A Delsarte–Yudin test of a cyclic code of length 10 and dimension 8 over GF(2) as a ground state of 1/(r² + 1)² on S⁹

N = 256 classical particles lie on the unit sphere in ℝ¹⁰, and r is the chord between two. The energy E sums 1/(r² + 1)² over all 32640 pairs, and E₀ is its minimum. The candidate is the sequences of length 10 over GF(2) that obey the linear recurrence with characteristic polynomial z⁸ + z⁶ + z⁴ + z² + 1, with each symbol replaced by ±1 and the whole vector normalized.

Bounds are rounded outwards (lower ones down, upper ones up). Unlike other decimals, differences from a bound (also as percentages) use its printed value.

Words that differ in w places have the inner product 1 − (1/5)w. The code is linear, and listing it gives each word's partners as 20 at w = 2, 110 at w = 4, 100 at w = 6, 25 at w = 8.

With t = x·y = 1 − r²/2, a pair has f(t) = 1/(3 − 2t)². The zonal polynomials of S⁹ are P₁ = t, P₂ = (10t² − 1)/9, P₃ = (4t³ − t)/3, P₄ = (56t⁴ − 24t² + 1)/33, P₅ = (224t⁵ − 140t³ + 15t)/99, P₆ = (1344t⁶ − 1120t⁴ + 210t² − 5)/429, … Decimals are calculated from unrounded values, and then rounded.
t | partners n | f | P₂ | P₃ | P₄ | P₅
−3/5 | 25 | 25/441 | 13/45 | −11/125 | −239/20625 | 1327/34375
−1/5 | 100 | 25/289 | −1/15 | 7/125 | 27/6875 | −2033/103125
1/5 | 110 | 25/169 | −1/15 | −7/125 | 27/6875 | 2033/103125
3/5 | 20 | 25/81 | 13/45 | 11/125 | −239/20625 | −1327/34375
So E/N = ½ Σ n f = 16.2564. The candidate's structure factors S_k = 1 + Σ n P_k are S₁ = 0, S₂ = 0, S₃ = 0, S₄ = 1792/1375, S₅ = 28672/20625, S₆ = 262144/446875, so it's a 3-design. Any configuration's S_k are sums of squares, and for h = Σ c_k P_k,
2E/N = 256c₀ − h(1) + Σ n (f − h) + Σ_(k≥1) c_k S_k.
A bound needs h ≤ f and c₁, c₂, … ≥ 0.

Interpolating f at its own −3/5, −3/5, −1/5, −1/5, 1/5, 1/5, 3/5, 3/5 gives Newton coefficients 25/441, 500/9261, 0.0513744, 0.0417589, 0.0437291, 0.0425662, 0.0616253, 0.0843943, and h = 0.129444 + 0.191576 P₁ + 0.192188 P₂ + 0.159446 P₃ + 0.113054 P₄ + 0.0742487 P₅ + 0.0358336 P₆ + 0.0188568 P₇. It proves E₀/N ≥ 16.111, and misses the candidate by (c₄S₄ + c₅S₅ + c₆S₆ + c₇S₇)/2 ≈ 0.145.

In an ideal 5-design, the 255 partners would have Σt = −1, Σt² = 123/5, Σt³ = −1, Σt⁴ = 27/5, Σt⁵ = −1. Gauss quadrature puts them at the roots of 764t³ + 180t² − 161t − 15, that is at −0.5526, −0.0878, 0.4048, with weights 35.63, 142.34, 77.03. Let h touch f nearby. The divided differences of f at −1/2, −1/2, 0, 0, 1/3, 1/3 are
order 0: 1/16, 1/16, 1/9, 1/9, 9/49, 9/49
order 1: 1/16, 7/72, 4/27, 32/147, 108/343
order 2: 5/72, 11/108, 92/441, 100/343
order 3: 7/108, 113/882, 256/1029
order 4: 67/882, 149/1029
order 5: 85/1029
Newton's products expand as
t + 1/2 = 1/2 + P₁
(t + 1/2)² = 7/20 + P₁ + (9/10) P₂
(t + 1/2)²t = 1/10 + (1/2) P₁ + (9/10) P₂ + (3/4) P₃
(t + 1/2)²t² = 1/20 + (1/4) P₁ + (171/280) P₂ + (3/4) P₃ + (33/56) P₄
(t + 1/2)²t²(t − 1/3) = 1/120 + (23/336) P₁ + (51/280) P₂ + (13/32) P₃ + (11/28) P₄ + (99/224) P₅
So h = 95591/740880 + (98017/518616) P₁ + (13129/72030) P₂ + (13745/98784) P₃ + (8899/115248) P₄ + (2805/76832) P₅. The slack f − h = (1/2058)(t + 1/2)²t²(t − 1/3)²(297 − 170t)/(3/2 − t)² is nonnegative on [−1, 1). Hence E₀/N ≥ (256c₀ − h(1))/2 = (256 × 95591/740880 − 775/1029)/2, and
16.138 ≤ E₀/N ≤ 16.257.

These bounds differ by 0.119, which is 47% of the 0.254 saved over random positions. Of the slack, 1.5% comes from t = −3/5, 2.4% from t = −1/5, 1.2% from t = 1/5, 30.7% from t = 3/5, 42.7% from S₄ and 21.5% from S₅. The candidate is not a ground state: numerical descent reaches a verified E/N ≤ 16.154, which is below the candidate's E/N by 0.102, or 86% of the gap. So 16.138 ≤ E₀/N ≤ 16.154.

Lower degrees give 14.0 (degree 1, contacts at −0.004), 15.1 (degree 2, contacts at −1, 0.093), 15.98 (degree 3, contacts at −0.329, 0.293) and 16.08 (degree 4, contacts at −1, −0.242, 0.345).